Temple's inequality for a sum of exponentials

(a) A particle in three dimensions has H = −∇² + V with V = −12e^(−r) + 4e^(−3r) (ħ²/2m = 1). E₀ is its lowest energy. Enclose E₀ from the mean and variance of H in simple states, with a proved bound on the next level.
(b) As in (a), with V = −36e^(−r) + 4e^(−3r).

Bounds are rounded outwards (lower ones down, upper ones up), ρ is rounded down, and energy variances are rounded up. Gaps and percentages come from the rounded numbers as printed.

(a) The ground state has no node, so work among s states. On u = rψ, with u(0) = 0, H acts as −u″ + Vu. Put z = 1 − e^(−r) ∈ (0, 1), so that z′ = 1 − z and V = −8 + 12z² − 4z³.

Let E₁ be the bottom of the rest of the spectrum in this sector. The Hulthén potential V₀ = −7/z has levels eₙ = −(7 + (n + 1)²)²/(2n + 2)² while (n + 1)² < 7, and a continuum from −7. Since
  z(V − V₀ − 19/3) = 7 − 43z/3 + 12z³ − 4z⁴ = (z − 3/4)²[z(6 − 4z) + 29/4] + 4(z − 41/48)² + 1/288 ≥ 0
min–max gives E₁ ≥ −121/16 + 19/3 = −59/48.

If E₁ ≥ ρ, then (H − E₀)(H − ρ) ≥ 0, so a state of mean energy η < ρ and variance σ² gives Temple's bounds η − σ²/(ρ − η) ≤ E₀ ≤ η. Take ρ = −5/4.

For u = φ = z e^(−r/2), (H + 41/4)u = (2/z + 12z² − 4z³)φ. Averaging over the normalized φ², ⟨zⁿ⁺¹⟩/⟨zⁿ⟩ = (n + 3)/(n + 4), so ⟨1/z²⟩ = 3, ⟨1/z⟩ = 3/2, ⟨z⟩ = 3/4, ⟨z²⟩ = 3/5, ⟨z³⟩ = 1/2, ⟨z⁴⟩ = 3/7, ⟨z⁵⟩ = 3/8 and ⟨z⁶⟩ = 1/3. Then
  (u, (H + 41/4)u) = ⟨2/z + 12z² − 4z³⟩ = 3 + 36/5 − 2 = 41/5
  ‖(H + 41/4)u‖² = ⟨4/z² + 48z − 16z² + 144z⁴ − 96z⁵ + 16z⁶⟩ = 12 + 36 − 48/5 + 432/7 − 36 + 16/3 = 7292/105
so η = −41/4 + 41/5 = −41/20 and σ² = 7292/105 − (41/5)² = 1159/525. Thus E₀ ≥ −41/20 − (1159/525)/(−5/4 + 41/20) = −101/21 > −4.810.

For u = (1 + 3z/2)φ with φ = z e^(−r), (H + 2)u = (5 − 45z/2 + 12z² + 14z³ − 6z⁴)φ. Averaging over the normalized φ², ⟨zⁿ⁺¹⟩/⟨zⁿ⟩ = (n + 3)/(n + 5), so ⟨z⟩ = 3/5, ⟨z²⟩ = 2/5, ⟨z³⟩ = 2/7, ⟨z⁴⟩ = 3/14, ⟨z⁵⟩ = 1/6, ⟨z⁶⟩ = 2/15, ⟨z⁷⟩ = 6/55 and ⟨z⁸⟩ = 1/11. Then
  ‖u‖² = ⟨1 + 3z + 9z²/4⟩ = 1 + 9/5 + 9/10 = 37/10
  (u, (H + 2)u) = ⟨5 − 15z − 87z²/4 + 32z³ + 15z⁴ − 9z⁵⟩ = 5 − 9 − 87/10 + 64/7 + 45/14 − 3/2 = −129/70
  ‖(H + 2)u‖² = ⟨25 − 225z + 2505z²/4 − 400z³ − 546z⁴ + 606z⁵ + 52z⁶ − 168z⁷ + 36z⁸⟩ = 25 − 135 + 501/2 − 800/7 − 117 + 101 + 104/15 − 1008/55 + 36/11 = 967/462
so η = −2 + (−129/70)/(37/10) = −647/259 and σ² = (967/462)/(37/10) − (129/259)² < 0.318. Thus E₀ ≥ −647/259 − 0.318/(−5/4 + 647/259) > −2.753.

So −2.753 ≤ E₀ ≤ −2.498, a gap of 9.9% of the binding energy. Numerically (uncertified) E₀ ≈ −2.5763. On the same scale the lower bounds −4.810 and −2.753 miss it by 87% and 6.9%, and the upper bounds −2.050 and −2.498 by 20% and 3.0%. With the numerical E₁ ≈ −0.1575 for ρ, the last state would give about −2.6339 (uncertified).

(b) Put z = 1 − e^(−r) ∈ (0, 1), so that z′ = 1 − z and V = −32 + 24z + 12z² − 4z³.

The Hulthén potential V₀ = −11/z has levels eₙ = −(11 + (n + 1)²)²/(2n + 2)² while (n + 1)² < 11, and a continuum from −11. Since
  z(V − V₀ − 4) = 11 − 36z + 24z² + 12z³ − 4z⁴ = (z − 1/2)²[z(8 − 4z) + 8] + 25(z − 3/5)² ≥ 0
min–max gives E₁ ≥ −225/16 + 4 = −161/16.

Take ρ = −161/16.

For u = φ = z e^(−3r/2), (H + 153/4)u = (4/z + 24z + 12z² − 4z³)φ. Averaging over the normalized φ², ⟨zⁿ⁺¹⟩/⟨zⁿ⟩ = (n + 3)/(n + 6), so ⟨1/z²⟩ = 10, ⟨1/z⟩ = 5/2, ⟨z⟩ = 1/2, ⟨z²⟩ = 2/7, ⟨z³⟩ = 5/28, ⟨z⁴⟩ = 5/42, ⟨z⁵⟩ = 1/12 and ⟨z⁶⟩ = 2/33. Then
  (u, (H + 153/4)u) = ⟨4/z + 24z + 12z² − 4z³⟩ = 10 + 12 + 24/7 − 5/7 = 173/7
  ‖(H + 153/4)u‖² = ⟨16/z² + 192 + 96z + 544z² + 576z³ − 48z⁴ − 96z⁵ + 16z⁶⟩ = 160 + 192 + 48 + 1088/7 + 720/7 − 40/7 − 8 + 32/33 = 149120/231
so η = −153/4 + 173/7 = −379/28 and σ² = 149120/231 − (173/7)² < 34.8. Thus E₀ ≥ −379/28 − 34.8/(−161/16 + 379/28) > −23.56.

For u = (1 + 4z)φ with φ = z e^(−5r/2), (H + 14)u = (−2/z + 135/4 − 129z + 108z² + 44z³ − 16z⁴)φ. Averaging over the normalized φ², ⟨zⁿ⁺¹⟩/⟨zⁿ⟩ = (n + 3)/(n + 8), so ⟨1/z²⟩ = 21, ⟨1/z⟩ = 7/2, ⟨z⟩ = 3/8, ⟨z²⟩ = 1/6, ⟨z³⟩ = 1/12, ⟨z⁴⟩ = 1/22, ⟨z⁵⟩ = 7/264, ⟨z⁶⟩ = 7/429, ⟨z⁷⟩ = 3/286 and ⟨z⁸⟩ = 1/143. Then
  ‖u‖² = ⟨1 + 8z + 16z²⟩ = 1 + 3 + 8/3 = 20/3
  (u, (H + 14)u) = ⟨−2/z + 103/4 + 6z − 408z² + 476z³ + 160z⁴ − 64z⁵⟩ = −7 + 103/4 + 9/4 − 68 + 119/3 + 80/11 − 56/33 = −58/33
  ‖(H + 14)u‖² = ⟨4/z² − 135/z + 26481/16 − 18279z/2 + 23755z² − 24830z³ − 768z⁴ + 13632z⁵ − 1520z⁶ − 1408z⁷ + 256z⁸⟩ = 84 − 945/2 + 26481/16 − 54837/16 + 23755/6 − 12415/6 − 384/11 + 3976/11 − 10640/429 − 192/13 + 256/143 = 30913/1716
so η = −14 + (−58/33)/(20/3) = −1569/110 and σ² = (30913/1716)/(20/3) − (29/110)² < 2.64. Thus E₀ ≥ −1569/110 − 2.64/(−161/16 + 1569/110) > −14.90.

So −14.90 ≤ E₀ ≤ −14.26, a gap of 4.5% of the binding energy. Numerically (uncertified) E₀ ≈ −14.342. On the same scale the lower bounds −23.56 and −14.90 miss it by 64% and 3.9%, and the upper bounds −13.53 and −14.26 by 5.7% and 0.57%. With the numerical E₁ ≈ −5.299 for ρ, the last state would give about −14.558 (uncertified).